Casimir inequalities for the spin-(½, 2) Heisenberg sawtooth chain

Each cell n ∈ ℤ has spins aₙ and bₙ of lengths ½ and 2 (ħ = 1), and

H = Σₙ [4 (aₙ·bₙ + bₙ·aₙ₊₁) + 3 aₙ·aₙ₊₁].

Bound the ground-state energy per cell, e, in exact rationals by adding angular momenta.

Bounds and percentage ranges are rounded outwards (lower ends down, upper ends up), but a fraction's decimal after ≈ is rounded to the nearest. The gap and percentages come from the printed bounds.

Averaged over n, let x = ⟨aₙ·bₙ + bₙ·aₙ₊₁⟩/2 and y = ⟨aₙ·aₙ₊₁⟩, so that e = 8x + 3y. A block here is two groups of spins, with one coupling inside each and one between them. The pairs in a group of total length A add up to [A(A + 1) − Σs(s + 1)]/2, and groups of lengths A ≥ B have a scalar product in [−B(A + 1), AB]. A block's lowest level, averaged over its images under the lattice's symmetries, is a linear inequality on the means, and a linear program combines these.

Single bonds give x ≥ −3/2 and y ≥ −3/4, so e ≥ −12 − 9/4 = −57/4 = −14.25.

Blocks of three spins:
- a₂·(b₁ + b₂) ≥ −½×(4 + 1), so x ≥ −5/4 (the last optimum had −3/2).
- With a₁ + a₂ of length 0 or 1, b₁·(a₁ + a₂) + 3 a₁·a₂ is at least 0 − 9/4 = −9/4 or −3 + 3/4 = −9/4, so 2x + 3y ≥ −9/4 (was −21/4).
Then e = 6x + (2x + 3y) ≥ −15/2 − 9/4 = −39/4 = −9.75. An optimal point is x = −5/4, y = 1/12. Such blocks of four, five or six gain nothing in x and y alone.

Bring in the uncoupled p = ⟨bₙ·bₙ₊₁⟩ and q = ⟨aₙ·bₙ₊₁ + bₙ·aₙ₊₂⟩/2, which must cancel in the end:
- With a₁ + b₁ + b₂ of length ½, 3/2, 5/2, 7/2 or 9/2, 9 a₂·(a₁ + b₁ + b₂) + a₁·b₁ + a₁·b₂ + b₁·b₂ is at least −51/4, −63/4, −71/4, −75/4 or −75/4, so 19x + 9y + p + q ≥ −75/4.
- With a₁ + b₁ of length 3/2 or 5/2, −5 b₂·(a₁ + b₁) + 4 a₁·b₁ is at least −15 − 6 = −21 or −25 + 4 = −21, so 4x − 5p − 5q ≥ −21.
Then e = (7/5)x + (1/3)(19x + 9y + p + q) + (1/15)(4x − 5p − 5q) ≥ −7/4 − 25/4 − 7/5 = −47/5 = −9.4. An optimal point is x = −5/4, y = 1/5, p = 4, q = −4/5.

All two-group blocks of up to six among seven consecutive spins (ordered a₁, b₁, a₂, …), with 9 unknowns, give e ≥ −9.3854 from 8 inequalities, a separate certificate that is not printed. The uncoupled p and q were picked with hindsight, by trying subsets of the means in this program's certificate.

From above, take products of blocks in which two groups at full length are coupled to their least total spin. The projection theorem gives the moments, and a bond between blocks has their product. Periods of 1, 2, 3 and 4 cells were searched.
- Single spins, repeated every cell: point a₁ up and b₁ down. Then x = −1 and y = 1/4, so e ≤ −29/4 = −7.25.
- Pairs, repeated every cell: couple b₁ with a₁ to total spin 3/2, pointing up, so that ⟨a₁·b₁⟩ = −3/2, ⟨bᶻ₁⟩ = 9/5 and ⟨aᶻ₁⟩ = −3/10. Then x = (−3/2 − 27/50)/2 = −51/50 and y = 9/100, so e ≤ −789/100 = −7.89.
- Up to five spins, repeated every two cells: couple b₁ + b₂ (spin 4) with a₁ + a₂ (spin 1) to total spin 3, pointing up, so that, for example, ⟨a₁·b₁⟩ = −5/4, ⟨bᶻ₁⟩ = 15/8 and ⟨aᶻ₁⟩ = −3/8. Then x = (−3×5/4 − 45/64)/4 = −285/256 and y = (1/4 + 9/64)/2 = 25/128, so e ≤ −1065/128 ≈ −8.3203.

Numerically, locally translation-invariant density matrices on 7 spins certify e ≥ −9.29705 (0.5 s for the best cluster tried), and a matrix-product state of bond dimension 16 certifies e ≤ −9.29697 (0.5 s). The gap between the rational bounds −9.3854 (from all two-group blocks) and −1065/128 is 1.065, about 11% of |e| ≈ 9.29697. By the numerical bounds, the rational lower bound's own error is 8 to 9% of that gap.

The matrix-product state has x = −1.2344, y = 0.1928, p = 3.7615 and q = −0.7235 (uncertified). Its excess over −47/5 is the sum of each inequality's slack times its multiplier:

inequality | slack | multiplier | product
x ≥ −5/4 | 0.0156 | 7/5 | 0.0218
19x + 9y + p + q ≥ −75/4 | 0.0696 | 1/3 | 0.0232
4x − 5p − 5q ≥ −21 | 0.8724 | 1/15 | 0.0582

These products, from the rounded means, add up to 0.1032.

With coupling J on the y bonds, e = 8x + Jy. Keep to coupled pairs. Other blocks then matter too:
- a₂·(a₁ + a₃) ≥ −½×(1 + 1), so y ≥ −1/2.

J | optimal x, y | e ≥
0 to 12 | −5/4, 1/12 | −10 + (1/12)J
12 to 16 | −3/8, −1/2 | −3 − (1/2)J